A wire network of eight cells at flux 1/10 per square

· · · · · 1 ·
2 3 4 5 6 7 8
2 · · · · · ·

Equal digits mark the unit squares of one cell, and thin wires follow the cells' outlines. With f = 1/10 flux quanta per square, bound the lowest eigenvalue λ of (−i d/ds − a)², where a is the vector potential along a wire and junctions are Kirchhoff. In a superconductor, λ sets the Little–Parks shift of Tc.

Bounds are rounded outwards (lower ones down, upper ones up). Percentages come from the printed bounds.

From the picture's lower left corner, the junctions are at A(1, 2), B(2, 2), C(3, 2), D(4, 2), E(5, 2), F(6, 2), G(1, 1), H(2, 1), I(3, 1), J(4, 1), K(5, 1), L(6, 1). A ring of length P whose flux is δ from an integer costs at least (2πδ/P)². Share out each wire's kinetic energy among rings:

cells enclosed | wires | P | flux | level | share | share×level ≥
1 | EF EF′ | 4 | 1/10 | π²/400 | 1/2 | 0.0123
2 | AG AG′ | 6 | 1/5 | π²/225 | 1/2 | 0.0219
4 | BC BH CI HI | 4 | 1/10 | π²/400 | 1/2 | 0.0123
6 | DE DJ EK JK | 4 | 1/10 | π²/400 | 1/2 | 0.0123
8 | FL FL′ | 4 | 1/10 | π²/400 | 1/2 | 0.0123
2, 3 | AB AG′ BH GH | 8 | 3/10 | 9π²/1600 | 1/2 | 0.0277
1, 7, 8 | EF′ EK FL′ KL | 8 | 3/10 | 9π²/1600 | 1/2 | 0.0277
3, 4, 5 | AB AG BC CD DJ GH HI IJ | 8 | 3/10 | 9π²/1600 | 1/2 | 0.0277
5, 6, 7 | CD CI DE EF FL IJ JK KL | 8 | 3/10 | 9π²/1600 | 1/2 | 0.0277

No wire's shares may exceed 1 in all, and each wire collects share×level from every ring through it. The phase θ is for later.

wire | cells beside it | ℓ | θ = 2πf∫x dy | share used | cost per probability
AB | 3 | 1 | 0 | 1 | 0.0277 + 0.0277 = 0.0554
AG | 2, 3 | 1 | −π/5 | 1 | 0.0219 + 0.0277 = 0.0496
AG′ | 2 | 5 | π/5 | 1 | 0.0219 + 0.0277 = 0.0496
BC | 4 | 1 | 0 | 1 | 0.0123 + 0.0277 = 0.0400
BH | 3, 4 | 1 | −2π/5 | 1 | 0.0123 + 0.0277 = 0.0400
CD | 5 | 1 | 0 | 1 | 0.0277 + 0.0277 = 0.0554
CI | 4, 5 | 1 | −3π/5 | 1 | 0.0123 + 0.0277 = 0.0400
DE | 6 | 1 | 0 | 1 | 0.0123 + 0.0277 = 0.0400
DJ | 5, 6 | 1 | −4π/5 | 1 | 0.0123 + 0.0277 = 0.0400
EF | 1, 7 | 1 | 0 | 1 | 0.0123 + 0.0277 = 0.0400
EF′ | 1 | 3 | −π/5 | 1 | 0.0123 + 0.0277 = 0.0400
EK | 6, 7 | 1 | −π | 1 | 0.0123 + 0.0277 = 0.0400
FL | 7, 8 | 1 | −6π/5 | 1 | 0.0123 + 0.0277 = 0.0400
FL′ | 8 | 3 | −7π/5 | 1 | 0.0123 + 0.0277 = 0.0400
GH | 3 | 1 | 0 | 1 | 0.0277 + 0.0277 = 0.0554
HI | 4 | 1 | 0 | 1 | 0.0123 + 0.0277 = 0.0400
IJ | 5 | 1 | 0 | 1 | 0.0277 + 0.0277 = 0.0554
JK | 6 | 1 | 0 | 1 | 0.0123 + 0.0277 = 0.0400
KL | 7 | 1 | 0 | 1 | 0.0277 + 0.0277 = 0.0554

The cheapest wire bounds the whole, so λ ≥ 0.0400, set by BC, BH, CI, DE, DJ, EF, EF′, EK, FL, FL′, HI and JK. From above, London's trial state has constant modulus. If its phase winds (0, 0, 0, 0, 0, 0, 0, 0) times around the cells, its loop currents 2πj obey Kirchhoff's equations, with lengths as resistances and winding − flux as the source:

4j₁ − j₇ = −1/10
6j₂ − j₃ = −1/5
−j₂ + 4j₃ − j₄ = −1/10
−j₃ + 4j₄ − j₅ = −1/10
−j₄ + 4j₅ − j₆ = −1/10
−j₅ + 4j₆ − j₇ = −1/10
−j₁ − j₆ + 4j₇ − j₈ = −1/10
−j₇ + 4j₈ = −1/10

Thus j ≈ (−0.03943, −0.04128, −0.04770, −0.04952, −0.05039, −0.05203, −0.05772, −0.03943), and Σj×(right side) ≈ 0.04188. Times 4π², over the total length 27, this gives λ ≤ 0.06124. The windings (0, 1, 0, 0, 0, 0, 0, 0) give the next-lowest value, 0.1956.

Solving on each wire gives an exact count. The levels below k² number Σ⌊kℓ/π⌋ plus the negative pivots of the Hermitian matrix with diagonal Σ cot kℓ and off-diagonals −Σexp(iθ)/sin kℓ.

Here every kℓ is below π, so only the pivots count.

k | pivots, A to L | count
0.2469 | 8.28, 9.88, 10.2, 10.3, 11.4, 7.59, 5.20, 5.27, 5.29, 5.32, 5.32, 0.00037 | 0
0.247 | 8.28, 9.88, 10.2, 10.3, 11.4, 7.59, 5.19, 5.26, 5.29, 5.32, 5.31, −0.0048 | 1

The count gives 0.060959 ≤ λ ≤ 0.061009. The rings reach 66% of that upper bound, and London's exceeds it by 0.38%.

The three methods at this and other fields:

flux f | rings' bound, best shares | λ | London's bound | windings
1/16 | 0.0157 | 0.0238 to 0.0239 | 0.0240 | (0, 0, 0, 0, 0, 0, 0, 0)
1/10 | 0.0402 | 0.060959 to 0.061009 | 0.0613 | (0, 0, 0, 0, 0, 0, 0, 0)
1/8 | 0.0627 | 0.0949 to 0.0950 | 0.0957 | (0, 0, 0, 0, 0, 0, 0, 0)
3/16 | 0.112 | 0.207 to 0.208 | 0.216 | (0, 0, 0, 0, 0, 0, 0, 0)
1/4 | 0.156 | 0.261 to 0.262 | 0.336 | (0, 1, 0, 0, 0, 0, 0, 0)
3/8 | 0.0920 | 0.180 to 0.181 | 0.416 | (0, 1, 0, 1, 0, 0, 1, 0)
1/2 | 0.112 | 0.146 to 0.147 | 0.465 | (0, 1, 1, 0, 1, 0, 1, 0)